Closed-form bounds for a C₂₁H₁₅ radical with four hexagons in the Hubbard model

The molecule is C₂₁H₁₅, with the SMILES [CH2]c1cccc2cc3c(cc12)c(C=C)cc1ccccc13. Its 21 carbons, numbered in that order, have one π orbital each, and the 24 bonds are 1–2–…–11, 12–13–14, 15–16–…–21, 2–11, 6–11, 8–21, 9–12, 12–15 and 16–21. The Hamiltonian is H = −t Σ hᵢⱼ + U Σ nᵢ↑nᵢ↓, where hᵢⱼ = Σσ (c†ᵢσ cⱼσ + h.c.) hops along a bond. Here t = 1 and U = 6, so energies are in units of t.

We bracket E₀, the lowest energy of this finite lattice model with 21 π electrons, from the bond graph and its spectrum. Working figures are rounded, while bounds come from interval arithmetic.

Bounds are rounded outwards (lower ones down, upper ones up), and working figures to the nearest. Gaps and percentages come from the printed bounds.

The graph is bipartite, with the 11 atoms 1, 3, 5, 7, 9, 11, 13, 15, 17, 19 and 21 on one sublattice and 10 on the other, so by Lieb's theorem the ground state has spin 1/2. Its adjacency matrix A has one zero eigenvalue, and the others are ±x, where y = x² solves y¹⁰ − 24y⁹ + 241y⁸ − … + 123 = 0. So x = 2.5249, 2.2283, 1.8764, 1.6435, 1.3837, 1.2423, 1.1780, 0.9208, 0.7188 and 0.4769. Dropping the repulsion gives E₀ ≥ −2Σx ≥ −28.388.

Langer and Mattis's bound splits H − 31.5 by spin, into two copies of Tσ + 1.5Σsᵢ(nᵢσ − ½), where Tσ is one spin's hopping and sᵢ = 2nᵢ,−σ − 1 = ±1 is conserved. With s the diagonal matrix of those signs, each is at least −½tr√(A² + 2.25 − 1.5(As + sA)). Changing sign on one sublattice reverses only the last term, so by concavity it can be dropped:
E₀ ≥ 31.5 − tr√(A² + 2.25) ≈ 31.5 − 2(2.9369 + 2.6861 + 2.4023 + 2.2251 + 2.0407 + 1.9476 + 1.9073 + 1.7601 + 1.6633 + 1.5740) − 1.5 = −12.2868, and the certified bound is E₀ ≥ −12.287.

Counting closed walks avoids the eigenvalues. From tr A² = 48, Jensen's inequality gives E₀ ≥ 31.5 − 21√(16/7 + 2.25) ≥ −13.225. The graph has 24 bonds, 35 two-bond paths, 51 three-bond paths, eight three-armed stars and four 6-cycles, so tr A⁴ = 2×24 + 4×35 = 188 and tr A⁶ = 2×24 + 12×35 + 6×51 + 12×8 + 12×4 = 918. The Gauss rule with these moments of y = x² has nodes at the roots of 822y² − 5127y + 4360, 1.016 and 5.221, with weights 14.659 and 6.341. It can only overestimate √(y + 2.25), whose fourth derivative is negative, so E₀ ≥ −12.324, which recovers 96% of the 0.938 that Jensen lost.

For upper bounds, let the two spins fill the negative levels of −A with opposite staggered potentials ±Δ. At Δ = 2.6, with ω = √(x² + Δ²), each eigenvalue ±x contributes −x²/ω to the hopping energy and Δ/ω to the total staggered moment.

x | eigenvalues | ω | x²/ω | Δ/ω
2.5249 | 2 | 3.6242 | 1.7590 | 0.7174
2.2283 | 2 | 3.4242 | 1.4501 | 0.7593
1.8764 | 2 | 3.2064 | 1.0981 | 0.8109
1.6435 | 2 | 3.0759 | 0.8781 | 0.8453
1.3837 | 2 | 2.9453 | 0.6501 | 0.8828
1.2423 | 2 | 2.8815 | 0.5356 | 0.9023
1.1780 | 2 | 2.8544 | 0.4862 | 0.9109
0.9208 | 2 | 2.7582 | 0.3074 | 0.9426
0.7188 | 2 | 2.6975 | 0.1915 | 0.9639
0.4769 | 2 | 2.6434 | 0.0860 | 0.9836
0.0000 | 1 | 2.6000 | 0.0000 | 1.0000

The hopping energy is −14.8842, and the moment per atom is m = 0.87800. Each atom's double occupancy is (1 − mᵢ²)/4, and uneven moments only lower the total, so this spin-density wave's repulsion is at most 31.5(1 − m²) ≈ 7.2172, and E₀ ≤ −7.666. A self-consistent unrestricted determinant reaches −7.695, with |n↑ − n↓| = 0.95 (1), 0.94 (14), 0.89 (3, 4, 5, 7, 10, 13, 15, 17, 18, 19, 20) and 0.84 (2, 6, 8, 9, 11, 12, 16, 21) on the atoms in brackets.

A product of singlets puts the six-electron ground state on the hexagons {2, 3, 4, 5, 6, 11} and {16, 17, 18, 19, 20, 21} (at most −2.6485 each) and the two-electron one on 7–8, 9–10, 12–15 and 13–14 (3 − √13 = −0.6056 each), and leaves one electron on atom 1. The other eight bonds average to zero, so E₀ ≤ −7.719.

With the product of singlets, −12.287 ≤ E₀ ≤ −7.719, a gap of 59% of that state's binding energy from separate atoms. Redoing the closed-form constructions at other U gives:

U | E₀ ≥ | ≤ spin-density wave | ≤ product of singlets | gap to the best of these
0.5 | −26.026 | −25.768 | −21.612 | 1.0%
1 | −23.933 | −23.157 | −19.448 | 3.4%
2 | −20.444 | −18.021 | −15.763 | 13%
4 | −15.509 | −10.974 | −10.651 | 41%
8 | −10.074 | −5.854 | −5.984 | 68%
16 | −5.680 | −2.981 | −3.105 | 83%